Barta's rule for the spin-1/2 XXZ model on a graph of six sites and eight bonds

The bonds ⟨ij⟩ are 1–2, 2–3, 2–4, 2–5, 2–6, 3–6, 4–5, 5–6. H = Σ J [SᵢˣSⱼˣ + SᵢʸSⱼʸ + Δ SᵢᶻSⱼᶻ], in the sector whose total Sᶻ is N below its maximum. Does Barta's rule, that E₀ ≥ min Hψ/ψ for positive ψ, apply to the lowest level E₀ of the sector named? Enclose that level.
  (a) N = 3; J = 4; Δ = −2; even under the site swap (3 4)(5 6) and odd under ↑ ↔ ↓
  (b) N = 3; J = 4; Δ = −1/2; even under the site swap (3 4)(5 6) and odd under ↑ ↔ ↓
  (c) N = 3; J = 4; Δ = 1; even under the site swap (3 4)(5 6) and odd under ↑ ↔ ↓

Bounds are rounded outwards (lower ones down, upper ones up). Percentages come from the rounded numbers as printed.

(a) The amplitudes (with their weights) are ψ₁ on ↓↓↓↑↑↑ (4), ψ₂ on ↓↓↑↑↓↑ (4), ψ₃ on ↓↑↓↓↑↑ (2), ψ₄ on ↓↑↓↑↓↑ (4), ψ₅ on ↓↑↓↑↑↓ (4), ψ₆ on ↓↑↑↑↓↓ (2). The weight w counts the configurations that share an amplitude, up to a sign. H is symmetric for the squared norm Σ wψ², and ⟨H⟩ = Σ wψ(Hψ)/Σ wψ². Now
  (Hψ)₁ = 2ψ₂ + 2ψ₃ + 2ψ₄ + 2ψ₅
  (Hψ)₂ = 2ψ₁ + 6ψ₂ + 2ψ₄ + 2ψ₅ + 2ψ₆
  (Hψ)₃ = 4ψ₁ + 4ψ₃ + 4ψ₄ − 2ψ₆
  (Hψ)₄ = 2ψ₁ + 2ψ₂ + 2ψ₃ + 6ψ₄ + 2ψ₅ + 2ψ₆
  (Hψ)₅ = 2ψ₁ + 2ψ₂ + 2ψ₄ − 2ψ₅
  (Hψ)₆ = 4ψ₂ − 2ψ₃ + 4ψ₄ + 4ψ₆
The rule needs every off-diagonal element of H to be negative or zero. Around ψ₂ → ψ₁ → ψ₄ → ψ₂ the elements are 2, 2, 2. An odd number are positive, and changing the signs of amplitudes keeps the elements' product. So they cannot all be made negative, and the rule does not apply.

For an upper bound, ψ = (−6, −1, 5, −2, 10, 3) has Hψ = (24, 4, −18, 10, −38, −10) and ⟨H⟩ = (−576 − 16 − 180 − 80 − 1520 − 60)/(144 + 4 + 50 + 16 + 400 + 18) = −304/79 ≤ −3.8481. Yet (1, 3, 1, 3, 1, 3) goes to (16, 34, 14, 36, 12, 34), from which the rule would give the false E₀ ≥ 34/3.

Making every off-diagonal element negative can only lower E₀, as replacing ψ by |ψ| shows, and then the rule holds. That matrix maps (9, 5, 7, 6, 10, 6) to (−56, −32, −44, −38, −60, −34), so E₀ ≥ −32/5 = −6.4. Completing squares keeps the signs:
  ⟨ψ|H + 4|ψ⟩ = 8(ψ₁ + ψ₂ + ψ₄ + ψ₅)² + 8(ψ₁ + ψ₃)² + 2(4ψ₂ + ψ₆)² + 2(2ψ₃ + 2ψ₄ − ψ₆)² + 12(ψ₄ + ψ₆)² + 12ψ₄² ≥ 0,
so E₀ ≥ −4.

Hence −4 ≤ E₀ ≤ −3.8481, a gap of 3.9% of the trial energy's depth below the best unsymmetrized configuration (at 0). Numerically (uncertified) E₀ ≈ −3.8525, so the lower bound has 97% of the slack.

(b) Now
  (Hψ)₁ = 2ψ₂ + 2ψ₃ + 2ψ₄ + 2ψ₅
  (Hψ)₂ = 2ψ₁ + 3ψ₂ + 2ψ₄ + 2ψ₅ + 2ψ₆
  (Hψ)₃ = 4ψ₁ + ψ₃ + 4ψ₄ − 2ψ₆
  (Hψ)₄ = 2ψ₁ + 2ψ₂ + 2ψ₃ + 2ψ₅ + 2ψ₆
  (Hψ)₅ = 2ψ₁ + 2ψ₂ + 2ψ₄ − 2ψ₅
  (Hψ)₆ = 4ψ₂ − 2ψ₃ + 4ψ₄ + ψ₆
Around ψ₂ → ψ₁ → ψ₄ → ψ₂ the elements are 2, 2, 2, so again the rule does not apply.

For an upper bound, ψ = (−2, −1, 8, −7, 6, 8) has Hψ = (12, 7, −44, 38, −32, −40) and ⟨H⟩ = (−96 − 28 − 704 − 1064 − 768 − 640)/(16 + 4 + 128 + 196 + 144 + 128) = −75/14 ≤ −5.3571. Yet (2, 3, 2, 3, 1, 3) goes to (18, 27, 16, 22, 14, 23), from which the rule would give the false E₀ ≥ 22/3.

With its off-diagonal elements made negative, H maps (9, 7, 11, 11, 9, 10) to (−76, −57, −89, −92, −72, −84), so E₀ ≥ −76/9 ≥ −8.4445. Better,
  ⟨ψ|H + 6|ψ⟩ = 4(ψ₁ + ψ₂ + ψ₄ + 2ψ₅)² + (4/5)(5ψ₁ + ψ₂ + 2ψ₃ + ψ₄)² + (2/7)(4ψ₂ − 2ψ₃ + 4ψ₄ + 7ψ₆)² + (1/70)(−3ψ₂ + 19ψ₃ + 32ψ₄)² + (1/2)(ψ₂ + 3ψ₃)² + 26ψ₂² ≥ 0,
so E₀ ≥ −6.

Hence −6 ≤ E₀ ≤ −5.3571, a gap of 12% of the trial energy's depth below the best unsymmetrized configuration (at 0). Numerically E₀ ≈ −5.3652, so the lower bound has 99% of the slack.

(c) Now
  (Hψ)₁ = 2ψ₂ + 2ψ₃ + 2ψ₄ + 2ψ₅
  (Hψ)₂ = 2ψ₁ + 2ψ₄ + 2ψ₅ + 2ψ₆
  (Hψ)₃ = 4ψ₁ − 2ψ₃ + 4ψ₄ − 2ψ₆
  (Hψ)₄ = 2ψ₁ + 2ψ₂ + 2ψ₃ − 6ψ₄ + 2ψ₅ + 2ψ₆
  (Hψ)₅ = 2ψ₁ + 2ψ₂ + 2ψ₄ − 2ψ₅
  (Hψ)₆ = 4ψ₂ − 2ψ₃ + 4ψ₄ − 2ψ₆
Around ψ₂ → ψ₁ → ψ₄ → ψ₂ the elements are 2, 2, 2, so again the rule does not apply.

For an upper bound, ψ = (0, 0, −3, 4, −1, −3) has Hψ = (0, 0, 28, −38, 10, 28) and ⟨H⟩ = (−168 − 608 − 40 − 168)/(18 + 64 + 4 + 18) = −123/13 ≤ −9.4615. Yet (3, 3, 2, 2, 2, 2) goes to (18, 18, 12, 12, 12, 12), from which the rule would give the false E₀ ≥ 6.

With its off-diagonal elements made negative, H maps (2, 2, 3, 4, 2, 3) to (−22, −22, −36, −48, −20, −36), so E₀ ≥ −12. Better,
  ⟨ψ|H + 48/5|ψ⟩ = (4/95)(10ψ₁ + 19ψ₃ + 10ψ₄ − 5ψ₆)² + (8/95)(5ψ₁ + 5ψ₂ + 5ψ₄ + 19ψ₅)² + (1/285)(10ψ₁ + 35ψ₂ + 48ψ₄ + 60ψ₆)² + (1/95)(5ψ₂ + 12ψ₆)² + (7/255)(34ψ₁ + 5ψ₂)² + (2639/85)ψ₂² ≥ 0,
so E₀ ≥ −48/5.

Hence −9.6 ≤ E₀ ≤ −9.4615, a gap of 2.5% of the trial energy's depth below the best unsymmetrized configuration (at −4). Numerically E₀ ≈ −9.4641, so the lower bound has 98% of the slack.